Frustrating spins 1/2 on a trivalent cage of 3 triangles, 3 pentagons and 1 hexagon

All 10 sites have spin s = 1/2. H = Σ J Sᵢ·Sⱼ over 15 bonds:
J = 1 on 1–6, 2–4, 3–4, 4–5, 5–6, 5–9, 6–7, 8–9, 9–10
J = x on 1–2, 1–7, 2–3, 3–10, 7–8, 8–10
As x rises from 0, bound the first point x* at which the ground state's total spin changes.

Bounds are rounded outwards (lower ones down, upper ones up), and the intercepts and slopes of the states' lines are rounded up. Percentages come from the printed bounds.

Write H = A + xB. For x ≤ 0, Lieb–Mattis applies to the sublattices {1,2,3,5,7,8,10} and {4,6,9}, of spins 7×1/2 = 7/2 and 3×1/2 = 3/2, so S = 2. Let E be the lowest energy with S = 2, and F that of the other 5 sectors. Certified diagonalization (<0.1 s) gives, at x = 0:
S | multiplets | energy ≥ | slope ⟨B⟩ ≤
0 | 42 | −3.118 | 0.241
1 | 90 | −3.469 | 0.528
2 | 75 | −3.635 | 1.273
3 | 35 | −1.991 | 1.455
4 | 9 | −0.251 | 1.501
5 | 1 | 2.249 | 1.501

Split B into solvable pieces, with S(…) summing spins:
  0.5 S₁·S(2,7) ≥ −0.5×(1/2)×(1 + 1) = −0.5; likewise S₂·S(1,3), S₃·S(2,10), S₇·S(1,8), S₈·S(7,10) and S₁₀·S(3,8)
Pairs in several pieces get their full J: 2×0.5 = 1 on 1–2, 1–7 (and pairs equivalent by symmetry). So B ≥ −6×0.5 = −3. By Weyl, F ≥ −3.469 − 3x while E's state at x = 0 gives E ≤ −3.634 + 1.273x, so x* ≥ 0.165/4.273 ≥ 0.0386.

E and F are concave, so they lie above their chords and below their states' lines ⟨A⟩ + x⟨B⟩. The spin holds while one of E's lines is under F's chords, and has changed once one of F's lines is under E's chords. A coarse scan first finds the spin changed at x = 0.5, so start there.
x = 0.5: E ≥ −3.031 with line −3.589 + 1.118x, and F ≥ −3.572 (S = 0) with line −2.905 − 1.332x.
  −3.634 + 1.273x minus F's chord is −0.165 at 0 and 0.5745 at 0.5, so x* ≥ 0.5×0.165/0.7395 ≥ 0.11.
  S = 1's line from x = 0, −3.468 + 0.528x, minus E's chord is 0.167 at 0 and −0.173 at 0.5, so x* ≤ 0.5×0.167/0.34 ≤ 0.25.
x = 0.2: E ≥ −3.385 with line −3.63 + 1.229x, and F ≥ −3.385 (S = 1) with line −3.444 + 0.297x.
  −3.63 + 1.229x minus F's chord is −0.161 at 0 and 0.0008 at 0.2, so x* ≥ 0.2×0.161/0.1618 ≥ 0.1990.
  −3.444 + 0.297x minus E's chord is 0.0004 at 0.2 and −0.2645 at 0.5, so x* ≤ 0.2 + 0.3×0.0004/0.2649 ≤ 0.2005.
x = 0.1995: E ≥ −3.3852 with line −3.6303 + 1.2289x, and F ≥ −3.3851 (S = 1) with line −3.4443 + 0.2971x.
  [0, 0.1995] is safe: at worst, at 0.1995, −3.38513 < −3.38510.
  −3.6303 + 1.2289x minus F's chord is −0.00003445 at 0.1995 and 0.00048 at 0.2, so x* ≥ 0.1995 + 0.0005×0.00003445/0.00051445 ≥ 0.1995.
  −3.4443 + 0.2971x minus E's chord is 0.00012 at 0.2 and −0.26475 at 0.5, so x* ≤ 0.2 + 0.3×0.00012/0.26487 ≤ 0.2002.
x = 0.1998: E ≥ −3.3849 with line −3.6303 + 1.2288x, and F ≥ −3.385 (S = 1) with line −3.4442 + 0.2967x.
  −3.4443 + 0.2971x minus E's chord is 0.00017145 at 0.1995 and −0.00003942 at 0.1998, so x* ≤ 0.1995 + 0.0003×0.00017145/0.00021087 ≤ 0.1998.

So 0.1995 ≤ x* ≤ 0.1998. The width is 0.15% of the lower end, and Weyl's bound reached 19% of that end. To first order in x, S = 1 would cross at (−3.469 + 3.635)/(1.273 − 0.528) ≈ 0.223. Classical spins start to cant near 0.189. Further diagonalization finds a ground state with S = 1 at x = 0.201; S = 0 at x = 0.5 and 1; S = 1 at x = 1.5, 2, 3, 5 and 10.